Extinction rate of a population with threshold infection and gap filling

Each site of an infinite chain is empty (0) or holds a particle (1). Strings of adjacent sites change as follows:
1 → 0 at rate 1
100 → 110, 001 → 011 and 101 → 111 at rate 0.5 each
101 → 111 at rate 1
Bound the gap α above the empty state: the supremum of the rates at which the mean particle number decays exponentially from every finite start.

Bounds are rounded outwards (lower ones down, upper ones up). The percentage width comes from the printed bounds.

Let [w] count the occurrences of a pattern w, with * for any site, and let a prime denote the expected rate of change. Empty sites can be eliminated, as in [10] = [1] − [11]. Then
[1]′ = −[11] + 0.5[1*1] − 0.5[111]
[11]′ = [1] − 3[11] + 2[1*1] − 2[111]

Lower bounds. These equations need not close. It is enough to find a combination F, at least a multiple of the particle number, with F′ ≤ −γF in every finite configuration; then α ≥ γ.
- F = [1] has F′ = −[11] + 0.5[1*1] − 0.5[111]. On the configurations 1, 11, 101, 111, 1001, 1011, 1101, 1111, −F′/F is 0, 0.50, −0.25, 0.67, 0, 0.17, 0.17, 0.75. In general −F′ + 0.5F = 1.5[11] + 0.5[001] ≥ 0, which does not show decay.
- F = 50[1] − 19[11] = 31[1] + 19[01] has F′ = −19[1] + 7[11] − 13[1*1] + 13[111]. On the configurations 1, 11, 101, 111, 1001, 1011, 1101, 1111, −F′/F is 0.38, 0.38, 0.51, 0.38, 0.38, 0.48, 0.48, 0.38. In general −F′ − 0.38F = 0.22[11] + 13[101] ≥ 0, so α ≥ 0.38.

Upper bounds. Ending the process once its particles span more than 3 sites only speeds the decay. The shapes 1, 11, 101, 111 then have the generator G = [[−2,1,0,0], [2,−3,0,1], [2,0,−4.5,1.5], [0,2,1,−4]]. The vector f = (12, 16, 11, 13) has −Gf = (8, 11, 6, 9) ≤ 0.693f, so α ≤ 0.693. Widths 2, 4, 6, 9, 12 with f optimized give 1.00, 0.538, 0.439, 0.4057, 0.4003 (the last in 4 s).

An F with F′ ≥ −γF likewise gives α ≤ γ. Linear programs over the patterns up to each length, verified in integers, give:
length | α ≥ | α ≤ | seconds
1 | fails (≈ −0.50) | 1.00 | 0.2
2 | 0.381 | 0.500 | 0.2
3 | 0.3954 | 0.449 | 0.2
4 | 0.3983 | 0.425 | 0.2
5 | 0.3990 | 0.413 | 0.4
6 | 0.3991 | 0.4061 | 0.7
8 | 0.3992 | 0.4012 | 9.6

So 0.3992 ≤ α ≤ 0.4003, a width of 0.27% of the upper bound. Of the lengths tried, 2 is the first to prove exponential extinction.